Order of two Bloch levels at Γ in a simple cubic lattice with space group Pn3̄

A particle in the infinite continuum has H = −∇² + V, with

V = −0.6 C₁ − 0.6 C₂ − 0.1 C₃
C₁ = cos x cos y cos z
C₂ = cos 2x sin y sin z + cyclic
C₃ = cos(3x + z) − cos(3x − z) + cyclic

Lengths are in units of a/2π and energies of (2πħ/a)²/2m, for a cube of side a. Reciprocal vectors G = (h, j, l) have integer entries, and |G|² = h² + j² + l².

At Bloch vector k = (0, 0, 0), sector A is even under (x, y, z) → (−z + π, −x + π, y), and odd under (−x, y + π, z + π). Sector B is even under (x + π, −y, z + π), and odd under (−x, y + π, z + π) and (x, −y + π, −z + π). Bound their lowest levels, E_A and E_B, and Δ = E_B − E_A. “+ cyclic” adds the two images, under x → y → z → x, of all the terms before it in its sum.

Bounds are rounded outwards (lower ones down, upper ones up). Percentages, and bounds on Δ for this V, come from the printed numbers.

Term by term V ≥ −(0.6×1 + 0.6×3 + 0.1×6) = −3, and subdividing the cell proves V ≥ v = −1.21.

Sector A has symmetrized waves of kinetic energy 1, 3, 5, …, of which 15 are needed.

function | kinetic energy t | mean square
f₁ = sin x + sin y + sin z | 1 | 3/2
f₂ = sin x sin y sin z | 3 | 1/8
f₃ = sin(2x + y) − sin(2x − y) + cyclic | 5 | 3
f₄ = sin(2x + z) − sin(2x − z) + cyclic | 5 | 3
f₅ = sin 2x cos y cos z + cyclic | 6 | 3/8
f₆ = sin 3x + sin 3y + sin 3z | 9 | 3/2
f₇ = cos 2x cos 2y sin z + cyclic | 9 | 3/8
f₈ = sin 3x sin y sin z + cyclic | 11 | 3/8
f₉ = sin 2x sin 2y sin 2z | 12 | 1/8
f₁₀ = sin(3x + 2y) + sin(3x − 2y) + cyclic | 13 | 3
f₁₁ = sin(3x + 2z) + sin(3x − 2z) + cyclic | 13 | 3
f₁₂ = sin(4x + y) − sin(4x − y) + cyclic | 17 | 3
f₁₃ = sin(4x + z) − sin(4x − z) + cyclic | 17 | 3
f₁₄ = sin 3x cos 2y cos 2z + cyclic | 17 | 3/8
f₁₅ = cos 4x sin y cos 2z + cyclic | 21 | 3/8

C₁f₁ = (1/2) f₅
C₂f₁ = −(3/2) f₂ + (1/4) f₃ + (1/4) f₄ − f₇ + (1/2) f₈
C₃f₁ = −(1/2) f₄ − f₆ − 2 f₈ + (1/2) f₁₁ + (1/2) f₁₃
Vf₁ = 0.9 f₂ − 0.15 f₃ − 0.1 f₄ − 0.3 f₅ + 0.1 f₆ + 0.6 f₇ − 0.1 f₈ − 0.05 f₁₁ − 0.05 f₁₃
C₁f₂ = (1/8) f₉
C₂f₂ = −(1/8) f₁ + (1/16) f₃ + (1/16) f₄ + (1/8) f₆ − (1/8) f₇ − (1/16) f₁₀ − (1/16) f₁₁ + (1/8) f₁₄
C₃f₂ = −(1/4) f₃ + (1/2) f₇ + (1/4) f₁₂ − (1/2) f₁₅
Vf₂ = 0.075 f₁ − 0.0125 f₃ − 0.0375 f₄ − 0.075 f₆ + 0.025 f₇ − 0.075 f₉ + 0.0375 f₁₀ + 0.0375 f₁₁ − 0.025 f₁₂ − 0.075 f₁₄ + 0.05 f₁₅

So f₁ has energy θ = 1, and squared couplings (after normalization) w₂ = 0.9²/12 = 0.0675, w₃ = 0.15²×2 = 0.045, w₄ = 0.1²×2 = 0.02, w₅ = 0.3²/4 = 0.0225, w₆ = 0.1² = 0.01, w₇ = 0.6²/4 = 0.09, w₈ = 0.1²/4 = 0.0025, w₁₁ = 0.05²×2 = 0.005 and w₁₃ = 0.05²×2 = 0.005. Orthogonal to f₁ and f₂, H ≥ t + v ≥ 5 − 1.21 = 3.79. So E = 0.925 is a lower bound if the Schur complement of H − E on f₁ and f₂ is nonnegative. Each other function lowers that by at most the product of its couplings over t + v − E, which leaves 3/2 × [[a, b], [b, c]], with
a = 0.075 − 0.065/2.865 − 0.0225/3.865 − 0.1/6.865 − 0.0025/8.865 − 0.005/10.865 − 0.005/14.865 ≥ 0.0308
c = 83/480 − 0.003125/2.865 − (37/6400)/6.865 − (3/6400)/9.865 − 0.005625/10.865 − (17/6400)/14.865 − 0.000625/18.865 ≥ 0.1702
|b| = |0.075 − 0.01125/2.865 + 0.00375/6.865 + 0.00375/10.865| ≤ 0.072
As a > 0 and ac ≥ b², E_A ≥ 0.925. From above, f₁ + u f₂ has energy (1 + 0.15 u + 0.25 u²)/(1 + (1/12) u²), and u = −0.44 gives E_A ≤ 0.967.

Sector B starts at t = 1, 2, 3, …, of which 23 are needed.

function | t | mean square
g₁ = cos y | 1 | 1/2
g₂ = cos x cos z | 2 | 1/4
g₃ = sin x cos y sin z | 3 | 1/8
g₄ = cos 2x cos y | 5 | 1/4
g₅ = sin x sin 2y | 5 | 1/4
g₆ = cos y cos 2z | 5 | 1/4
g₇ = sin 2x sin y cos z | 6 | 1/8
g₈ = cos x cos 2y cos z | 6 | 1/8
g₉ = cos x sin y sin 2z | 6 | 1/8
g₁₀ = sin 2x sin 2z | 8 | 1/4
g₁₁ = cos 2x sin 2y sin z | 9 | 1/8
g₁₂ = cos 2x cos y cos 2z | 9 | 1/8
g₁₃ = sin x sin 2y cos 2z | 9 | 1/8
g₁₄ = sin 3x cos y sin z | 11 | 1/8
g₁₅ = sin x cos 3y sin z | 11 | 1/8
g₁₆ = sin 2x cos 2y sin 2z | 12 | 1/8
g₁₇ = sin 2y sin 3z | 13 | 1/4
g₁₈ = cos 3x sin y sin 2z | 14 | 1/8
g₁₉ = sin 2x sin 3y cos z | 14 | 1/8
g₂₀ = sin 2x sin y cos 3z | 14 | 1/8
g₂₁ = sin x sin 4y | 17 | 1/4
g₂₂ = cos x sin y sin 4z | 18 | 1/8
g₂₃ = sin 4x sin 2z | 20 | 1/4

C₁g₁ = (1/2) g₂ + (1/2) g₈
C₂g₁ = (1/2) g₃ + (1/2) g₁₁ + (1/2) g₁₃ + (1/2) g₁₅
C₃g₁ = −g₅ − 2 g₁₄ − g₁₇ − g₂₁
Vg₁ = −0.3 g₂ − 0.3 g₃ + 0.1 g₅ − 0.3 g₈ − 0.3 g₁₁ − 0.3 g₁₃ + 0.2 g₁₄ − 0.3 g₁₅ + 0.1 g₁₇ + 0.1 g₂₁
C₁g₂ = (1/4) g₁ + (1/4) g₄ + (1/4) g₆ + (1/4) g₁₂
C₂g₂ = (1/4) g₇ + (1/4) g₉ + (1/4) g₁₆ + (1/4) g₁₈ + (1/4) g₂₀
C₃g₂ = −g₉ − (1/2) g₁₀ − g₁₉ − g₂₂ − (1/2) g₂₃
Vg₂ = −0.15 g₁ − 0.15 g₄ − 0.15 g₆ − 0.15 g₇ − 0.05 g₉ + 0.05 g₁₀ − 0.15 g₁₂ − 0.15 g₁₆ − 0.15 g₁₈ + 0.1 g₁₉ − 0.15 g₂₀ + 0.1 g₂₂ + 0.05 g₂₃

Here θ = 1, and w₂ = 0.3²/2 = 0.045, w₃ = 0.3²/4 = 0.0225, w₅ = 0.1²/2 = 0.005, w₈ = 0.3²/4 = 0.0225, w₁₁ = 0.3²/4 = 0.0225, w₁₃ = 0.3²/4 = 0.0225, w₁₄ = 0.2²/4 = 0.01, w₁₅ = 0.3²/4 = 0.0225, w₁₇ = 0.1²/2 = 0.005 and w₂₁ = 0.1²/2 = 0.005. Keeping g₁ and g₂, with E = 0.913 below 3 − 1.21:
a = 0.087 − 0.0225/0.877 − 0.005/2.877 − 0.0225/3.877 − 0.045/6.877 − 0.0325/8.877 − 0.005/10.877 − 0.005/14.877 ≥ 0.0428
c = 0.5435 − 0.0225/2.877 − 0.00625/3.877 − 0.00125/5.877 − 0.005625/6.877 − 0.005625/9.877 − 0.01375/11.877 − 0.0025/15.877 − 0.00125/17.877 ≥ 0.531
b = −0.15
As a > 0 and ac ≥ b², E_B ≥ 0.913. From above, g₁ + u g₂ has energy (1 − 0.3 u + u²)/(1 + 0.5 u²), and u = 0.29 gives E_B ≤ 0.957.

So far −0.054 ≤ Δ ≤ 0.032, which leaves the order open. Now let P project on a sector's n functions of least kinetic energy, listed above or not. Ritz's upper bound ignores the rest. Schur's lower bound keeps the couplings to them, but lowers V to −1.21 among them. Aronszajn's lowers W = V + 1.21 ≥ 0 to WP(PWP)⁻¹PW, and also bounds the second level, which Temple's inequality needs.

sector | n | Ritz (upper) | Schur | Aronszajn | Temple | (upper − best lower)/splitting | time
A | 1 | 1.00 | 0.88 | 0.89 | 0.70 | 2368% | 5 ms
A | 4 | 0.955 | 0.931 | 0.932 | 0.884 | 495% | 5 ms
A | 9 | 0.9367 | 0.9349 | 0.9350 | 0.9271 | 37% | 5 ms
A | 20 | 0.935156 | 0.935145 | 0.935145 | 0.935032 | 0.24% | 6 ms
A | 46 | 0.93514556 | 0.93514553 | 0.93514553 | 0.93514502 | 0.00065% | 9 ms
B | 1 | 1.00 | 0.64 | 0.67 | −0.82 | 7105% | 4 ms
B | 3 | 0.947 | 0.926 | 0.927 | 0.834 | 431% | 5 ms
B | 7 | 0.945 | 0.927 | 0.928 | 0.840 | 366% | 5 ms
B | 17 | 0.9344 | 0.9300 | 0.9300 | 0.8957 | 95% | 7 ms
B | 38 | 0.930532 | 0.930499 | 0.930499 | 0.929977 | 0.71% | 12 ms
B | 86 | 0.93050174 | 0.93050107 | 0.93050107 | 0.93048231 | 0.014% | 33 ms
B | 192 | 0.93050110 | 0.93050109 | 0.93050109 | 0.93050102 | 0.00022% | 0.1 s

Hence −0.00464447 ≤ Δ ≤ −0.00464443, and B is lower. Among all the levels at this k (uncertified), E_A is band 5 and E_B is shared by bands 2 to 4.

First-order perturbation theory gives Δ = 0, missing the splitting. Second order gives 1 − 0.0675/2 − 0.065/4 − 0.0225/5 − 0.1/8 − 0.0025/10 − 0.005/12 − 0.005/16 ≈ 0.93202 for A, which is provably too low, by about 67% of |Δ|. For B it gives 1 − 0.045/1 − 0.0225/2 − 0.005/4 − 0.0225/5 − 0.045/8 − 0.0325/10 − 0.005/12 − 0.005/16 ≈ 0.92840, which is provably too low, by about 45% of |Δ|.

By Hellmann–Feynman, ⟨C⟩ is a level's slope in that term's amplitude. Every term has mean 0 in f₁ and g₁. The means in the converged states are uncertified, and the last column is proved.

term | mean in state A | in state B | Δ without the term
C₁ | 0.02 | 0.15 | [0.0372, 0.0373]
C₂ | 0.19 | 0.06 | [−0.0425, −0.0424]
C₃ | 0.03 | 0.06 | [−0.000829, −0.000828]

Removing C₁ reverses the order.